The magnetization curve of the spin-½ Heisenberg ladder with staggered dimerization

Each cell n ∈ ℤ has spins aₙ and bₙ of length ½ (ħ = 1), and

H = H₀ − h Sᶻ_total, with H₀ = Σₙ [−bₙ·aₙ₊₁ + 1.5 aₙ·bₙ₊₁ + 2 aₙ·bₙ].

Bound M, the ground state's Sᶻ per cell, for h ≥ 0.

Bounds on energies, M and h are rounded outwards (lower ones down, upper ones up). Widths come from the printed bounds.

Let e(h) be the ground-state energy per cell. At h = 0.5, the translates of

K = −b₁·a₂ + 1.5 a₁·b₂ + a₁·b₁ + a₂·b₂ − 0.42 aᶻ₁ − 0.08 aᶻ₂ − 0.08 bᶻ₁ − 0.42 bᶻ₂

add up to H. The sectors of K begin at 1.125 for total Sᶻ = −2 (1 state), −1.380 for −1 (4), −1.569 for 0 (6), −1.565 for 1 (4) and 0.125 for 2 (1). So e(0.5) ≥ −1.569.

Below, L ≤ e comes in the same way from clusters of up to nine spins, with the best added operator that cancels between translates. These are separate certificates, which are not printed, and L(0.5) = −1.5254 improves on the bound from K. A matrix-product state with ⟨H₀⟩ ≤ ε and magnetization m (both rounded safely) gives e ≤ U = ε − hm, rounded up. Reversing all spins shows that M ≥ 0 for h > 0. A ground state at h is a trial state at h′, so (h′ − h)M ≤ U(h) − L(h′), and the best h′ on each side gives the last column. A cluster certificate proves M = 1 for h > 2.864.

h | ε | m | U | L | proved M
0 | −1.5162 | 0 | −1.5162 | −1.518 | within ±0.0072
0.25 | −1.5162 | 0 | −1.5162 | −1.518 | 0 to 0.037
0.5 | −1.4836 | 0.0707 | −1.5189 | −1.5254 | 0.003 to 0.17
0.75 | −1.44 | 0.1425 | −1.5468 | −1.56 | 0.08 to 0.23
1 | −1.4007 | 0.1876 | −1.5883 | −1.607 | 0.12 to 0.26
1.25 | −1.3583 | 0.2254 | −1.64 | −1.658 | 0.16 to 0.29
1.5 | −1.3111 | 0.2598 | −1.7008 | −1.717 | 0.18 to 0.33
1.75 | −1.2571 | 0.293 | −1.7698 | −1.785 | 0.22 to 0.36
2 | −1.1932 | 0.3271 | −1.8474 | −1.862 | 0.26 to 0.40
2.25 | −1.1137 | 0.3644 | −1.9336 | −1.948 | 0.29 to 0.45
2.5 | −1.0083 | 0.4087 | −2.03 | −2.044 | 0.33 to 0.52
2.75 | −0.2586 | 0.6864 | −2.1462 | −2.159 | 0.40 to 0.92
3 | 0.625 | 1 | −2.375 | −2.375 | 1

The trial energy −1.5162 exceeds L(0.25) by at most 0.0018, so M ≤ 0.0018/(0.25 − h) below 0.25. For 0 < h ≤ 0.1875, this keeps M within 0 to 0.029. The trial state at h = 0 has, averaged over n, ⟨bₙ·aₙ₊₁⟩ = −0.063, ⟨aₙ·bₙ₊₁⟩ = −0.077 and ⟨aₙ·bₙ⟩ = −0.732.

At h = 0.25, the rows 0 and 0.5 give (−1.518 + 1.5162)/0.25 ≤ M ≤ (−1.5162 + 1.5254)/0.25. That interval depends on the cluster (a run of sites in the order a₁, b₁, a₂, …) as follows. The row a₁…b₂ beats the −1.569 of K on the same cluster, because K has only simple weights and no other added operator.

best of up to three clusters of each length, by the sum of both L | L(0) | L(0.5) | M(0.25) | width, as a part of saturation | time
a₁…b₂ | −1.527 | −1.568 | 0 to 0.21 | 21% | 0.09 s
a₁…a₃ | −1.5244 | −1.56 | 0 to 0.18 | 18% | 0.1 s
a₁…b₃ | −1.5244 | −1.538 | 0 to 0.088 | 8.8% | 0.1 s
a₁…a₄ | −1.5204 | −1.531 | 0 to 0.060 | 6.0% | 0.3 s
a₁…b₄ | −1.5204 | −1.528 | 0 to 0.048 | 4.8% | 0.7 s
first table (up to 9 spins) | −1.518 | −1.5254 | 0 to 0.037 | 3.7% | 5 s

The rounded table can't prove an exactly flat plateau, but it limits how wide one can be. A state of magnetization M has ⟨H₀⟩ ≥ L + hM for every row of the first table. To be a ground state it must lie at or below every trial energy, which is possible only between the fields listed here for chosen values of M.

M | ⟨H₀⟩ ≥ | lowest h | highest h
0 | −1.518 | 0 | (−1.4836 + 1.518)/0.0707 ≤ 0.49
1/2 | −0.784 | (−0.784 + 1.0083)/(0.5 − 0.4087) ≥ 2.45 | (0.625 + 0.784)/(1 − 0.5) ≤ 2.82